Moment bounds for two spin-1 ions joined by a ligand at 120°

The cluster has six orbitals and eight electrons, with model parameters in eV:
- ions A and B: orbitals d₁ and d₂ at ε = −4.4; U = 5, J = 0.8
- ligand L: orbitals x and y at ε = −8; U = 4, J = 0.8
Each atom has Σ εᵢnᵢ + U Σ nᵢ↑nᵢ↓, plus Kanamori's (U − 5J/2)nᵢnⱼ − 2J Sᵢ·Sⱼ + J(c†ᵢ↑c†ᵢ↓cⱼ↓cⱼ↑ + h.c.) for each pair of its orbitals. The hopping −t Σσ (c†ᵢσ cⱼσ + h.c.) has t = 0.87 for A(d₁)–L(x); t = −0.87 for B(d₁)–L(x); t = 0.5 for A(d₁)–L(y) and B(d₁)–L(y).

E(S) is this finite model's lowest energy with total spin S, measured from −28.4 eV, the rounded minimum without hopping. Do high-degree operators on single atoms or bilinears between atoms give the better lower bound?

Bounds are rounded outwards (lower ones down, upper ones up). Gaps and percentages come from the printed numbers, and those marked ≤ are rounded up.

Writing n(s) for n electrons with spin s, the interacting atoms have these lowest energies at and near their fillings:
- A and B: 1(1/2) at −4.4; 2(0) at −4.6; 2(1) at −6.2; 3(1/2) at −2.2
- L: 2(0) at −12.8; 2(1) at −14.4; 3(1/2) at −16; 4(0) at −16

Without hopping, a lowest state has 2(1) on A, 4(0) on L and 2(1) on B, at −6.2 − 16 − 6.2. With it, numerical eigenvectors give E(0) ≤ −0.47792, E(1) ≤ −0.47420 and E(2) ≤ −0.46663. For certified lower bounds we minimize ⟨H⟩ over symmetric moments that make ⟨X†Y⟩ positive semidefinite for X and Y in one list for the whole cluster, in a state annihilated by Σnᵢ − 8, by the total Sᶻ − S and S⁺, and by operators that lead to an impossible sector. The list always has 1, c, c† and the bilinears within each atom.

One route adds the bilinears between atoms, which gives the D, Q and G conditions. The other makes each interacting atom's density matrix positive, and adds the spin-½ parts of its cubic operators c†cc and quintic ones c†c†ccc, with adjoints, in which just one orbital, a hopping one, appears an odd number of times. For example, with A's orbitals numbered in order, the commutator of c₁↑ with that atom's energy is −4.4c₁↑ + 5n₁↓c₁↑ + 2.6n₂↑c₁↑ + 3.4n₂↓c₁↑ − 0.8S⁻₂c₁↓ + 0.8c†₁↓c₂↓c₂↑. Spin dressing adds Sᶻc↑ + S⁻c↓, with an ion's spin and another atom's hopping electron.

constraints | moments for each S | seconds | E(0) ≥ | E(1) ≥ | E(2) ≥ | gap/|E(0)|
atomic density matrices | 87, 173, 173 | 0.3 | −0.716 | −0.630 | −0.4695 | 50%
those + cubic | 207, 413, 413 | 1.6 | −0.5001 | −0.4943 | −0.46664 | 4.6%
those + cubic + quintic | 487, 973, 973 | 7.1 | −0.4972 | −0.4918 | −0.46664 | 4.0%
DQG | 153, 354, 354 | 0.8 | −0.4791 | −0.47424 | −0.46664 | 0.25%
DQG + atomic density matrices | 163, 371, 371 | 1.7 | −0.4791 | −0.47424 | −0.46664 | 0.25%
both routes | 523, 1091, 1091 | 10 | −0.47833 | −0.47423 | −0.46664 | 0.086%
both + spin dressing | 636, 1343, 1343 | 22 | −0.47804 | −0.47422 | −0.46664 | 0.025%

For the singlet, which hopping takes down to −0.478 eV, the atomic route leaves 16 times the gap that DQG does. The trial states put the triplet 3.72 meV above the singlet, and the table proves at least 3.7 meV. These are some uncertified optimal moments for S = 0, each rounded on its own, where a hop is Σσ (c†c + h.c.).

mean of | first row | with cubic | DQG | last row | trial state, symmetrized
electrons in A(d₁) | 1.000 | 1.021 | 1.053 | 1.053 | 1.053
electrons in A(d₂) | 1.080 | 1.040 | 1.000 | 1.000 | 1.000
electrons in L(x) | 1.844 | 1.908 | 1.917 | 1.918 | 1.918
electrons in L(y) | 1.995 | 1.972 | 1.977 | 1.977 | 1.977
electrons in B(d₁) | 1.000 | 1.021 | 1.053 | 1.053 | 1.053
electrons in B(d₂) | 1.080 | 1.040 | 1.000 | 1.000 | 1.000
spin squared on A | 1.900 | 1.920 | 1.932 | 1.933 | 1.933
spin squared on B | 1.900 | 1.920 | 1.932 | 1.933 | 1.933
hop A(d₁)–L(x) | 0.758 | 0.439 | 0.413 | 0.409 | 0.408
hop A(d₁)–L(y) | 0.039 | 0.227 | 0.197 | 0.201 | 0.201
hop L(x)–B(d₁) | −0.758 | −0.439 | −0.413 | −0.409 | −0.408
hop L(y)–B(d₁) | 0.039 | 0.227 | 0.197 | 0.201 | 0.201
spin product of A and B | −1.839 | −1.875 | −1.893 | −1.894 | −1.894

Scaling every hopping changes the comparison as follows, leaving out S = 2 (within 1 meV throughout).

S | factor | E(S) ≤ | with cubic | gap | DQG | gap
0 | 0.25 | −0.031351 | −0.03146 | 0.35% | −0.031358 | ≤0.03%
0 | 0.5 | −0.12409 | −0.1258 | 1.4% | −0.12419 | 0.081%
0 | 2 | −1.7105 | −1.905 | 11% | −1.7217 | 0.65%
0 | 4 | −5.9615 | −6.444 | 8.1% | −5.9960 | 0.58%
1 | 0.25 | −0.031333 | −0.03144 | 0.34% | −0.031335 | ≤0.01%
1 | 0.5 | −0.12381 | −0.1254 | 1.3% | −0.12382 | ≤0.01%
1 | 2 | −1.67697 | −1.848 | 10% | −1.67753 | 0.033%
1 | 4 | −5.7439 | −6.195 | 7.9% | −5.7653 | 0.37%